Lower bounds from smaller clusters, for charges (+3, +3, −2, −4) of masses (10, 2, 1, 1) in a plane

Four point charges move in a continuous plane, with H = Σ pᵢ²/2mᵢ + Σᵢ<ⱼ qᵢqⱼ/rᵢⱼ and ħ = 1. Particles 1 to 4 have charges +3, +3, −2, −4 and masses 10, 2, 1, 1. E is the bottom of the spectrum, at zero total momentum. Labels such as 13 name groups of particles. Bound E by splitting H.

Bounds are rounded outwards (lower ones down, upper ones up). Gaps, and percentages of them, come from the printed numbers.

If H is split into pieces, E is at least the sum of their ground energies. An attraction −g/r with kinetic energy νk²/2, where the momentum k is conjugate to the separation, has the ground energy −2g²/ν. An isolated pair has ν = 1/mᵢ + 1/mⱼ:
attracting pairs | g | ν | energy alone
13 | 6 | 1.1 | −65.45
14 | 12 | 1.1 | −261.8
23 | 6 | 1.5 | −48
24 | 12 | 1.5 | −192

Drop the repulsions (12, 34) and divide each particle's kinetic energy equally among its attractions. Rounded down, the pairs get ν₁₃ = ν₁₄ = 0.55; ν₂₃ = ν₂₄ = 0.75, so E ≥ −2[36/0.55 + 144/0.55 + 36/0.75 + 144/0.75] ≥ −1134.6. Better, particle 1 gives all to 14; 2 gives all to 24; 3 gives 0.5 to 13 and 0.5 to 23; 4 gives 0.7 to 14 and 0.3 to 24. Then ν₁₃ = ν₂₃ = 0.5; ν₁₄ = ν₂₄ = 0.8, and E ≥ −2[2 × 36/0.5 + 2 × 144/0.8] = −1008.0.

At zero total momentum p₁ can be eliminated, and any combination Σcₙpₙ with cⱼ − cᵢ = 1 (and c₁ = 0) is conjugate to the separation of i and j. A semidefinite program picks
k₁₃ = 0.163p₂ + p₃ + 0.073p₄, ν₁₃ = 0.689
k₁₄ = 0.379p₂ + 0.17p₃ + p₄, ν₁₄ = 0.901
k₂₃ = −0.309p₂ + 0.691p₃ − 0.074p₄, ν₂₃ = 0.758
k₂₄ = −0.586p₂ − 0.141p₃ + 0.414p₄, ν₂₄ = 1.103
To three decimals, Σνk² is 0.599p₂² + 1.099p₃² + 1.098p₄² + 0.199p₂·p₃ + 0.199p₂·p₄ + 0.201p₃·p₄, and twice the kinetic energy is 0.6p₂² + 1.1p₃² + 1.1p₄² + 0.2p₂·p₃ + 0.2p₂·p₄ + 0.2p₃·p₄. Unrounded, the latter minus the former is positive semidefinite. So E ≥ −2[36/0.689 + 144/0.901 + 36/0.758 + 144/1.103] ≥ −780.3.

A triple can also keep part of a repulsion. Each takes a positive part of the kinetic form, which fixes its three ν (rounded here, with their shares of the isolated values; the rest of each is spent in triples that lack that pair). Its energy is at least inf (hφ)/φ for its Hamiltonian h and any φ > 0 (Barta). Here log φ is a polynomial of 255 terms in compactified distances, and Bernstein expansions verify the infimum. With optimized shares:
134: potential −5.46/r₁₃ − 3.24/r₁₄ + 4.88/r₃₄, with ν₁₃ = 0.6719 (61%), ν₁₄ = 0.2609 (24%), ν₃₄ = 0.4917 (25%). Its pair 13 alone would have −88.74, and the triple is above −89.94.
234: potential −5.34/r₂₃ − 2.16/r₂₄ + 3.12/r₃₄, with ν₂₃ = 0.9324 (62%), ν₂₄ = 0.2694 (18%), ν₃₄ = 0.2865 (14%). Its pair 23 alone would have −61.17, and the triple is above −62.38.
123: potential −0.54/r₁₃ − 0.66/r₂₃ + 0.27/r₁₂, with ν₁₃ = 0.1290 (12%), ν₂₃ = 0.1564 (10%), ν₁₂ = 0.0073 (1.2%). Its pair 23 alone would have −5.570, and the triple is above −10.19, by a smaller φ of 71 terms.
124: potential −8.76/r₁₄ − 9.84/r₂₄ + 8.73/r₁₂, with ν₁₄ = 0.8331 (76%), ν₂₄ = 1.1740 (78%), ν₁₂ = 0.2198 (37%). Its pair 14 alone would have −184.2, and the triple is above −224.21.
So E ≥ −89.94 − 62.38 − 10.19 − 224.21 ≥ −386.8.

From above, 200 correlated Gaussians give E ≤ −347.8, in ball arithmetic. Relative to that energy:
pieces | E ≥ | gap | seconds
pairs, equal shares | −1134.6 | 226% | –
pairs, tuned shares | −1008.0 | 190% | –
pairs, mixed momenta | −780.3 | 124% | 0.02
triples | −386.8 | 11% | 350
Thus −386.8 ≤ E ≤ −347.8, from the row for triples. Triples close 91% of the gap that pairs leave.

The rest is uncertified. The triples' own trial energies add up to −380.0, so up to about 17% of their gap comes from bounding them, and the rest from the splitting. With the repulsions dropped, the best triples would give about −740. In the Gaussian state the repulsion is 140 (12) and 89.6 (34), or 53% of the pairs' gap of 432.5. Each triple's mean in that state exceeds its bound. The last column is the loss, relative to |E|, of the best splitting without that triple and its copies.
triple | mean | excess, over all copies | loss without it
134 | −76.89 | 13.05 | 8.8%
234 | −50.11 | 12.27 | 6.4%
123 | −7.43 | 2.76 | under 0.5%
124 | −213.44 | 10.77 | 55%

The relaxations' optimal ⟨1/r⟩, beside the Gaussian state's:
pairs | coupling | pairs' optimum | triples' optimum | Gaussians
12 | +9 | dropped | 14 | 15.6
13 | −6 | 34.8 | 19 | 14.2
14 | −12 | 53.3 | 37 | 39.2
23 | −6 | 31.7 | 19 | 14.4
24 | −12 | 43.5 | 24 | 23.7
34 | +8 | dropped | 9.7 | 11.2